Eight s and d bosons between the U(5), O(6) and SU(3) limits: the lowest L = 6 level

In the interacting boson model of a nucleus, eight bosons occupy one s and five d states. With n_d the number of d bosons, d̃_m = (−1)^m d_(−m) and T_k = [d† × d̃] coupled to rank k,
H = 30 n_d − Q·Q, Q = d†s + s†d̃ − 0.6 (√7/2) T₂,
in units of the quadrupole strength. Bound E, the lowest energy with angular momentum L = 6.

After allowing for any numerical error, bounds are rounded outwards (lower ones down, upper ones up), and gaps come from the printed numbers. In the pair matrices, diagonal elements are rounded down, and the others away from zero.

Q = 0.4 Q′ + 0.6 Q″ mixes generators of O(6) and SU(3), so Q·Q = 0.4 Q′·Q′ + 0.6 Q″·Q″ − 0.42 T₂·T₂. In the labels σ of O(6) and τ of O(5), Q′·Q′ = σ(σ + 4) − τ(τ + 3), while Q″·Q″ = C/2 − 3L(L + 1)/8 with the SU(3) Casimir C = λ² + μ² + λμ + 3λ + 3μ, and T₂·T₂ = [4n_d(n_d + 5) − 4τ(τ + 3) + L(L + 1)]/14. So at L = 6, H = f − 0.4 σ(σ + 4) − 0.3 C, with f = 30.6 n_d + 0.12 n_d² + 0.28 τ(τ + 3) + 10.71, and E is at least the sum of the parts' minima. This L allows τ = 3, 4, 5, 6, 7, … with n_d = τ, τ + 2, …, and f is least at n_d = 3, τ = 3. With σ ≤ 8 and C ≤ 16·19 (at λ = 16, μ = 0), E ≥ 108.63 − 38.4 − 91.2 ≥ −20.97. The first two parts both conserve τ, and together are tridiagonal in n_d, since σ(σ + 4) = 8·12 − P†P with P = d̃·d̃ − s². At τ = 3 the diagonal is (78.23, 144.55, 218.23) and the off-diagonal −0.4·(√440, √312), with no eigenvalue below 77.17. Next, τ = 4 has none below 108.56, τ = 5 none below 141.52 and τ = 6 none below 176.00, nor do the remaining τ. So E ≥ 77.17 − 91.2 ≥ −14.03.

H is also a sum over 28 pairs, once one-body terms are shared among 7 partners. On the pair states (s², d²) of spin 0, (sd, d²) of spin 2 and d² of spin 4, the pair Hamiltonian, rounded so that its lowest eigenvalues can only fall, is [−1.4286, −4.4722; −4.4722, 6.8457], [1.3385, 2.245; 2.245, 8.3757] and 7.7457, with lowest eigenvalues ≥ −3.3838, 0.6833 and 7.7457. So E ≥ 28·(−3.3838) ≥ −94.75. Fixing ⟨L·L⟩ = 42 gives −23.97. That optimum is no state, since its unrounded moments give ⟨|d†s − s†d̃|²⟩ ≈ −10.

Squares of one-body operators can't be negative, so they can be subtracted from H first, as can any multiple of L·L − 42, which vanishes in this sector. The best choice, rounded, is O₁†·O₁ + 0.95 (L·L − 42), with O₁ = −0.4 d†s + 1.3 s†d̃ + 0.1 (√7/2) T₂. The pair matrices become [−0.2322, −2.1467; −2.1467, 17.5192], [−0.259, 2.0767; 2.0767, 13.3917] and −0.5558, with lowest eigenvalues ≥ −0.4882, −0.568 and −0.5558. So E ≥ 28·(−0.568) ≥ −15.91. Unrounded, the bound is −14.10. Reoptimized, it falls to −23.97 without the squares of rank 2, while any other one kind can be left out to these digits.

The lowest L = 6 states of the three symmetry limits, and diagonalization (52 states), give upper bounds. The relaxations' moments are uncertified.
source | bound on E | ⟨n_d⟩ | ⟨n_d²⟩ | ⟨Q·Q⟩
U(5) vibrator | ≤ 29.04 | 3.00 | 9.00 | 60.97
O(6) γ-soft rotor | ≤ 39.69 | 4.11 | 18.31 | 83.64
SU(3) rotor | ≤ 60.79 | 5.44 | 31.17 | 102.54
diagonalization | ≤ 15.73 | 3.40 | 12.13 | 86.31
with squares (30 ms) | ≥ −14.10 | 1.67 | 11.30 | 64.08
pairs and L·L (20 ms) | ≥ −23.97 | 1.86 | 14.91 | 79.89
So −14.03 ≤ E ≤ 15.73, with the lower bound from the tridiagonal matrices. Relative to the quadrupole energy 86.31, the gaps are 43% for the separate Casimirs, 34% for the tridiagonal bound, 46% for pairs with ⟨L·L⟩ fixed and 35% with squares. Those last two fix only the mean of L·L, and mixing 21/136 of the true L = 16 level into the L = 0 one meets that at the energy (21/136)·216.88 + (115/136)·(−53.07) ≈ −11.39, which no positivity condition could exclude.

Two lower bounds and the upper bound, for even L up to 8:
L | tridiagonal | with squares | E ≤
0 | −108.81 | −53.72 | −53.07
2 | −81.01 | −48.12 | −34.99
4 | −49.39 | −34.93 | −12.02
6 | −14.03 | −14.10 | 15.73
8 | 25.01 | 14.37 | 47.93
E(2) − E(0) lies between 4.95 and 18.73, and the ratio [E(4) − E(0)]/[E(2) − E(0)] between 1.00 and 8.30.